Twelve impenetrable particles of unequal masses

Point particles of masses 2, 2, 2, 2, 3, 2, 2, 3, 3, 2, 2 and 3 keep that order in a hard box of length 1. H = −Σ(1/mᵢ)∂ᵢ², and ψ vanishes at every contact, so this is a billiard in a 12-simplex. Bound its ground energy E, in units of π².

Bounds are rounded outwards (lower ones down, upper ones up). Percentages come from the printed bounds.

Equal masses m are free fermions with E = 650/m, and adding mass lowers E, so 650/3 ≤ E ≤ 325.

Let s₀, …, s₁₂ be the gaps. Their product φ is positive, and its local energy Hφ/φ, whose minimum is a lower bound (Barta), is 1/(s₀s₁) + 1/(s₁s₂) + 1/(s₂s₃) + 1/(s₃s₄) + 2/(3s₄s₅) + 1/(s₅s₆) + 1/(s₆s₇) + 2/(3s₇s₈) + 2/(3s₈s₉) + 1/(s₉s₁₀) + 1/(s₁₀s₁₁) + 2/(3s₁₁s₁₂). Apply AM–GM with the weights (8, 6, 6, 6, 5, 6, 6, 5, 5, 6, 6, 7)/72. The resulting monomial is least at s = (8, 14, 12, 12, 11, 11, 12, 11, 10, 11, 12, 13, 7)/144, so π²E ≥ 8×72³/(7⁷·8⁸·10¹⁰·11⁴⁴·12⁹⁰·13¹³·14¹⁴·15¹⁵·16⁸·21⁷)^(1/72), or E ≥ 174.8.

Dropping the kinetic energy of every (k + 1)-th particle turns it into a wall that may stand anywhere. A block between walls costs e/length², and by Hölder the blocks together cost at least (Σ∛e)³. Unequal blocks are triangles and tetrahedra, certified by finite elements. Their e and all cube roots are rounded down.

k | frozen particles | blocks' masses and e | cost
1 | 1, 3, 5, 7, 9, 11 | (2) 1/2; (2) 1/2; (2) 1/2; (3) 1/3; (2) 1/2; (3) 1/3 | (0.793 + 0.793 + 0.793 + 0.693 + 0.793 + 0.693)³ ≥ 94.69
1 | 2, 4, 6, 8, 10, 12 | (2) 1/2; (2) 1/2; (3) 1/3; (2) 1/2; (3) 1/3; (2) 1/2 | (0.793 + 0.793 + 0.693 + 0.793 + 0.693 + 0.793)³ ≥ 94.69
2 | 1, 4, 7, 10 | (2, 2) 5/2; (3, 2) 2.062; (3, 3) 5/3; (2, 3) 2.062 | (1.357 + 1.272 + 1.185 + 1.272)³ ≥ 131.5
2 | 2, 5, 8, 11 | (2) 1/2; (2, 2) 5/2; (2, 2) 5/2; (3, 2) 2.062; (3) 1/3 | (0.793 + 1.357 + 1.357 + 1.272 + 0.693)³ ≥ 163.8
2 | 3, 6, 9, 12 | (2, 2) 5/2; (2, 3) 2.062; (2, 3) 2.062; (2, 2) 5/2 | (1.357 + 1.272 + 1.272 + 1.357)³ ≥ 145.3
3 | 1, 5, 9 | (2, 2, 2) 7; (2, 2, 3) 6.125; (2, 2, 3) 6.125 | (1.912 + 1.829 + 1.829)³ ≥ 172.8
3 | 2, 6, 10 | (2) 1/2; (2, 2, 3) 6.125; (2, 3, 3) 5.427; (2, 3) 2.062 | (0.793 + 1.829 + 1.757 + 1.272)³ ≥ 180.4
3 | 3, 7, 11 | (2, 2) 5/2; (2, 3, 2) 6.265; (3, 3, 2) 5.427; (3) 1/3 | (1.357 + 1.843 + 1.757 + 0.693)³ ≥ 180.3
3 | 4, 8, 12 | (2, 2, 2) 7; (3, 2, 2) 6.125; (3, 2, 2) 6.125 | (1.912 + 1.829 + 1.829)³ ≥ 172.8

Each particle moves in k of its k + 1 rows, so E ≥ 94.69 + 94.69 ≥ 189.3, E ≥ (131.5 + 163.8 + 145.3)/2 ≥ 220.3 and E ≥ (172.8 + 180.4 + 180.3 + 172.8)/3 ≥ 235.4. From above, try Πsᵃ, with a power a for each gap.

gap | adjacent Σ1/m | a | Σ(1/m)/(2a − 1) | mean s
s₀ | 1/2 | 5/4 | 1/3 | 3.5/50 = 0.070
s₁ | 1/2 + 1/2 = 1 | 3/2 | 1/2 | 4/50 = 0.080
s₂ | 1/2 + 1/2 = 1 | 3/2 | 1/2 | 4/50 = 0.080
s₃ | 1/2 + 1/2 = 1 | 3/2 | 1/2 | 4/50 = 0.080
s₄ | 1/2 + 1/3 = 5/6 | 3/2 | 5/12 | 4/50 = 0.080
s₅ | 1/3 + 1/2 = 5/6 | 3/2 | 5/12 | 4/50 = 0.080
s₆ | 1/2 + 1/2 = 1 | 3/2 | 1/2 | 4/50 = 0.080
s₇ | 1/2 + 1/3 = 5/6 | 3/2 | 5/12 | 4/50 = 0.080
s₈ | 1/3 + 1/3 = 2/3 | 5/4 | 4/9 | 3.5/50 = 0.070
s₉ | 1/3 + 1/2 = 5/6 | 3/2 | 5/12 | 4/50 = 0.080
s₁₀ | 1/2 + 1/2 = 1 | 3/2 | 1/2 | 4/50 = 0.080
s₁₁ | 1/2 + 1/3 = 5/6 | 3/2 | 5/12 | 4/50 = 0.080
s₁₂ | 1/3 | 1 | 1/3 | 3/50 = 0.060

With Σ(2a + 1) = 50 and the fourth column's sum, Dirichlet's integral gives π²E ≤ 49×48×(205/36)/4. A polynomial factor improves on it:

degree | terms | E ≤ | excess over 235.4 | time
0 | 1 | 339.3 | 44% | 9 ms
1 | 13 | 338.1 | 44% | 9 ms
2 | 91 | 312.9 | 33% | 20 ms
3 | 455 | 307.2 | 31% | 0.7 s

So 235.4 ≤ E ≤ 307.2, where the lower bound is that of k = 3. The last trial state has the mean gaps (0.066, 0.082, 0.083, 0.083, 0.079, 0.078, 0.083, 0.078, 0.072, 0.078, 0.082, 0.078, 0.058).